Relaxation rate of a kinetically constrained three-state chain

In equilibrium the sites of an infinite chain independently hold 0, 1 or 2, with probabilities 1/6, 1/2 and 1/3. Site i is redrawn at rate 1 in the surroundings 0·1, 0·2, 1·0, 1·1, 1·2, 2·1, 2·2 (the dot is site i), and is frozen otherwise. Bound the generator's gap Δ.

All bounds are rounded outwards (lower ones down, upper ones up). The percentage width comes from the printed bounds.

Minus the generator is H = Σhᵢ, where hᵢ = g(1 − average over site i), and the rate g depends on the context, which is written with a dot for that site. A site with 1 on its right is always mobile, so that string can spread to free any site, and only constants are invariant.

On 2 free sites (in parentheses) between fixed ones, the slowest blocks of H are
0(01,02,10,11,12,21,22)0 (and 1 more with this spectrum): [[5,0,0,−3,0,−2,0], [0,5,0,0,−3,0,−2], [0,0,5,−3,−2,0,0], [−1,0,−1,6,−2,−2,0], [0,−1,−1,−3,7,0,−2], [−1,0,0,−3,0,4,0], [0,−1,0,0,−3,0,4]]/6, characteristic polynomial x(x − 1)²(12x² − 24x + 11)(2x² − 4x + 1), eigenvalues 0, (2 − √2)/2, (6 − √3)/6, 1 (×2), (6 + √3)/6, …
1(00,01,02,10,11,12,20,21,22)0: [[5,0,0,−3,0,0,−2,0,0], [0,5,0,0,−3,0,0,−2,0], [0,0,5,0,0,−3,0,0,−2], [−1,0,0,8,−3,−2,−2,0,0], [0,−1,0,−1,6,−2,0,−2,0], [0,0,−1,−1,−3,7,0,0,−2], [−1,0,0,−3,0,0,4,0,0], [0,−1,0,0,−3,0,0,4,0], [0,0,−1,0,0,−3,0,0,4]]/6, characteristic polynomial x(x − 1)⁴(2x² − 4x + 1)², eigenvalues 0, (2 − √2)/2 (×2), 1 (×4), (2 + √2)/2 (×2)

Upper bounds. A test function Σₓe^(ikx)uₓ gives Δ ≤ f/S, its Dirichlet form over its variance, per site. Below, [w] is 1 where the string w occurs and 0 elsewhere. For u = [000] at k = 0, f sums probability × rate × |change|² over one direction of each move that contributes: 00(1→0)1 1/144 × 1/6 × 1; 00(1→0)2 1/216 × 1/6 × 1; 00(2→0)1 1/216 × 1/6 × 1; 00(2→0)2 1/324 × 1/6 × 1; 1(1→0)00 1/144 × 1/6 × 1; 1(2→0)00 1/216 × 1/6 × 1. S is the Fourier sum of the covariances at all distances. The best few distinct bounds from each length of string, with k the best multiple of π/2 or π/3 for each u:
u | mean | covariance at distance 0, 1, … | k | S | f | Δ ≤
[0] | 1/6 | 5/36 | 0 | 5/36 | 55/432 | 11/12
[00] | 1/36 | 35/1296, 5/1296 | 0 | 5/144 | 5/162 | 8/9
[20] | 1/18 | 17/324, −1/324 | π | 19/324 | 37/648 | 37/38
[000] | 1/216 | 215/46656, 35/46656, 5/46656 | 0 | 295/46656 | 5/972 | 48/59
[200] | 1/108 | 107/11664, −1/11664, −1/11664 | π/2 | 109/11664 | 37/3888 | 111/109
Optimizing u on 1, 2, 3, 4, 5 sites (2, 6, 18, 54, 162 parameters, 0.1 s) gives Δ ≤ 11/12, 0.768, 0.589, 0.513, 0.470 at k = 0.

Lower bounds. Let εₘ be the least nonzero level of m consecutive terms with the worst fixed boundary. Terms more than 1 apart commute, so their products are ≥ 0, and ‖h‖ ≤ 1. Squaring the block and adding its translates, as Knabe did, then gives Δ ≥ (mεₘ − 1)/(m − 1), which no length below makes positive. More flexibly, a semidefinite program makes Σᵢⱼhᵢhⱼ/(m − |i − j|) − γΣhᵢ/m + Y⊗1 − 1⊗Y ≥ 0 on the block, where Y acts on the excited states of m − 1 terms, within each class of strings that they connect. Over all translates Y cancels and only distant products are missing, so H² ≥ γH and Δ ≥ γ.
m | largest matrix | εₘ ≥ | that boundary | unknowns in Y | γ | seconds
2 | 9 | 0.2928 | 0…0 | 21 | fails (≈ −0.10) | 0.03
3 | 27 | 0.1526 | 1…0 | 294 | 0.0755 | 0.1
4 | 81 | 0.1217 | 1…0 | 3057 | 0.0790 | 6
5 | 243 | 0.1070 | 1…0 | – | not run | 0.2

What mattered at m = 3. Each version of that inequality is limited by a worst block state (uncertified), whose products at distance 0, 1, … add up to about the best γ, in units of its energy. With Y = 0 it has 23, 54, 23% of its energy on successive terms, whereas Y forces equal shares.
version | % of its energy in the leading contexts | products by distance | γ
Y = 0 | 1·0: 80, 1·2: 14, 1·1: 5, the rest: 1 | 1.000, −1.292, 0.086 | none
no products beyond distance 1 | 1·0: 80, 1·1: 9, 2·1: 4, 0·1: 2, the rest: 5 | 1.000, −1.078 | none
full | 1·0: 86, 1·1: 4, 1·2: 3, 2·2: 3, the rest: 4 | 1.0000, −1.0155, 0.0910 | 0.0755

So 0.0790 ≤ Δ ≤ 0.470, a width of 83% of the upper bound.